The best shape of cluster for the Hubbard model on the square-kagome lattice at n = 1/2

Spin-½ electrons move on an infinite two-dimensional lattice with sites A, B, C, D, E and F in each cell. Each cell's bonds, with the far end's cell offset in brackets, are of two types:
  α: A–B, A–C, B–D, C–D
  β: A–E, A–F, B–E, C–F, E–C(1,0), E–D(1,0), F–B(0,1), F–D(0,1)
Each site has four bonds.

  H = −Σ_bonds t T_ij + Σ_sites U d_i,

with T_ij = Σ_σ (c†_iσ c_jσ + h.c.), n_i = n_i↑ + n_i↓ and d_i = n_i↑ n_i↓. Here t = 1 and U = 16. There are n = 1/2 electrons per site, or 3 per cell, and e is the ground-state energy per site.

Which of these clusters of six sites gives the highest lower bound on e? Sites are named by position, so B10 is site B of cell (1,0).
  (a) A00 E00 A10 C10 E10 C20
  (b) A00 B00 D00 F00 B01 E01
  (c) A00 E00 A10 B10 D10 F10
  (d) A00 B00 C00 E00 C10 D10
  (e) A00 B00 C00 E00 F00 B01
  (f) A00 B00 C00 D00 E00 C10
  (g) E01 F10 A11 B11 D11 E11
  (h) E00 A10 B10 C10 D10 E10
  (i) A00 B00 C00 D00 E00 F00

Bounds are rounded outwards (lower ones down, upper ones up). Gaps come from the printed numbers.

Averaging a ground state over the lattice's symmetries keeps its energy and gives equivalent terms equal means. The equivalent sites are A ~ B ~ C ~ D and E ~ F. So if a cluster operator h has the same total coefficient, for each type of term, as one cell of H − μ Σ n_i, then 6e − 3μ = ⟨h⟩, which is at least the lowest level λ of h over all sectors of particle number and Sᶻ. Each bound has its own best μ, and a cluster's means refer to a mixture of the lowest states of h with the right density. A cell has four α bonds and eight β bonds, so with the sites numbered as listed, equal weights are:
cluster | bonds | shape | weight of a bond (α, β) | of a site (A, E)
(a) | α 34, β 12 24 35 56 | path | 4, 2 | 1, 1
(b) | α 12 23, β 14 45 56 | path | 2, 8/3 | 1, 1
(c) | α 34 45, β 12 25 36 | path | 2, 8/3 | 1, 1
(d) | α 12 13 56, β 14 24 45 46 | two triangles, one dangling site | 4/3, 2 | 4/5, 2
(e) | α 12 13, β 14 15 24 35 56 | two triangles, one dangling site | 2, 8/5 | 1, 1
(f) | α 12 13 24 34, β 15 25 56 | triangle, 4-ring, one dangling site | 1, 8/3 | 4/5, 2
(g) | α 34 45, β 15 24 25 36 46 | two triangles, one dangling site | 2, 8/5 | 4/3, 2/3
(h) | α 23 24 35 45, β 14 15 26 36 | two triangles, 4-ring | 1, 2 | 1, 1
(i) | α 12 13 24 34, β 15 16 25 36 | two triangles, 4-ring | 1, 2 | 1, 1

Upper bounds come from trial states. Uncorrelated sites, filled at random so as to minimize just the on-site terms, have energy 0. A Hartree–Fock state (local spins up to 0.26, a net spin of 0.25 per site) gives e ≤ −0.8847. Separate strips holding 11/12 of the bonds, in matrix-product states of bond dimension 120, give e ≤ −1.0011. A gap is the distance from a lower bound to −1.0011, relative to the energy 1.0011 gained over the uncorrelated sites.

Each bound is at its best μ. N lists the particle numbers in one optimal mixture, with uncertified probabilities.
cluster | equal weights | optimized weights | gap | N | seconds
(a) | −1.5919 | −1.4902 | 49% | 3 | 0.4
(b) | −1.5633 | −1.4896 | 49% | 3 | 0.5
(c) | −1.5681 | −1.5139 | 51% | 3 (0.999), others (0.001) | 0.5
(d) | −1.3937 | −1.3479 | 35% | 2 (0.01), 3 (0.99) | 0.4
(e) | −1.4361 | −1.3247 | 32% | 2 (0.073), 3 (0.854), 4 (0.073) | 0.4
(f) | −1.4163 | −1.3491 | 35% | 2 (0.04), 3 (0.96) | 0.3
(g) | −1.4062 | −1.3562 | 35% | 2 (0.04), 3 (0.96) | 0.5
(h) | −1.4233 | −1.3535 | 35% | 3 | 0.3
(i) | −1.3519 | −1.2879 | 29% | 3 | 0.4

Cluster (i) is best either way. Reweighting helps (e) most, by 0.1114.

The weights of (c), at μ = −1.23, round to
  h = −1.62 T_34 − 2.38 T_45 − 2.91 T_12 − 4.59 T_25 − 0.5 T_36 + 11.84 d_1 + 6.9 d_3 + 14.34 d_4 + 30.92 d_5 + 32.31 d_2 − 0.31 d_6 + 0.96 n_1 + 0.72 n_3 + 1.05 n_4 + 2.19 n_5 + 2.1 n_2 + 0.36 n_6.
With 0, 1, 2, … electrons the lowest levels are about 0.00, −3.95, −5.395, −5.393, −5.389, −4.72, −2.95, 2.47, 10.54, 24.18, 40.05, 72.07, 110.76. The proved minimum gives e ≥ [−5.3949 − 1.23 × 3]/6 ≥ −1.5142. A separate certificate, not shown, has less rounded coefficients, and its own minimum over all particle numbers gives −1.5139.

The weights of (e), at μ = −0.37, round to
  h = −2.38 T_12 − 1.62 T_13 − 2.45 T_14 − 3.81 T_15 + 0.25 T_24 − 0.5 T_35 − 1.49 T_56 + 45.48 d_1 + 7.32 d_2 + 8.91 d_3 + 2.29 d_6 + 8.62 d_4 + 23.38 d_5 + 1.51 n_1 − 0.06 n_2 − 0.54 n_3 + 0.57 n_6 − 0.09 n_4 + 0.83 n_5.
The levels are about 0.00, −4.70, −6.838, −6.838, −6.835, −6.03, −3.66, 1.09, 8.28, 16.51, 26.93, 52.48, 100.44. The proved minimum gives e ≥ [−6.8385 − 0.37 × 3]/6 ≥ −1.3248. A separate certificate with less rounded coefficients gives −1.3247.

For (i), at μ = −0.27, h is the sum over rows of the coefficient times the average of the operators.
operators | equal share | mean at equal shares (uncertified) | optimized coefficient, rounded
T_ij on α bonds, total −4:
  T_12, T_13 | 1/2 | 0.66 | −2.07
  T_24, T_34 | 1/2 | 0.46 | −1.93
T_ij on β bonds, total −8:
  T_15, T_16 | 1/2 | 0.73 | −5.27
  T_25, T_36 | 1/2 | 0.96 | −2.73
d_i on A, B, C and D, total 64:
  d_1 | 1/4 | 0.01 | 33.21
  d_2, d_3 | 1/2 | 0.01 | 26.35
  d_4 | 1/4 | 0.0003 | 4.44
n_i on A, B, C and D, total 1.08:
  n_1 | 1/4 | 0.56 | 0.84
  n_2, n_3 | 1/2 | 0.56 | 0.16
  n_4 | 1/4 | 0.21 | 0.08
The terms that leave no choice add 32(d_5 + d_6)/2 + 0.54(n_5 + n_6)/2.
The levels are about 0.00, −4.21, −6.75, −6.918, −6.83, −5.53, −2.07, 3.41, 16.37, 30.00, 46.20, 64.38, 99.24. The proved minimum gives e ≥ [−6.9176 − 0.27 × 3]/6 ≥ −1.2880. A separate certificate with less rounded coefficients gives −1.2879. Equal weights let ⟨n_2⟩ exceed ⟨n_4⟩ by 0.35, and the optimum brings both to about 0.49.

The gap 0.2868 of (i) splits among the terms of H by the difference of their uncertified means:
term | coefficient per site | mean in the bound | in the best trial state | part of the gap
T_ij on α bonds | −2/3 | 0.56256 | 0.60192 | −0.026
T_ij on β bonds | −4/3 | 0.76698 | 0.51147 | 0.341
d_i on A, B, C and D | 32/3 | 0.00647 | 0.00539 | −0.012
d_i on E and F | 16/3 | 0.00766 | 0.00462 | −0.016

Two shapes can share H, each adding its own λ. Pairing (i) with (d) gives −1.2765, and pairing it with (a), (b), (c), (e), (f), (g) or (h) gains nothing at this precision.

Result: −1.2765 ≤ e ≤ −1.0011, a gap of 28%. The lower bound comes from pairing (i) with (d), by a separate certificate that is not shown. The best mean-field energy found, −0.8847, is too high by 0.1164 to 0.3918.

With U set to zero, the optimized bounds become (a) −1.8574, (b) −1.8555, (c) −1.8801, (d) −1.7044, (e) −1.6729, (f) −1.7027, (g) −1.7273, (h) −1.6667 and (i) −1.6304, so the lead is unchanged.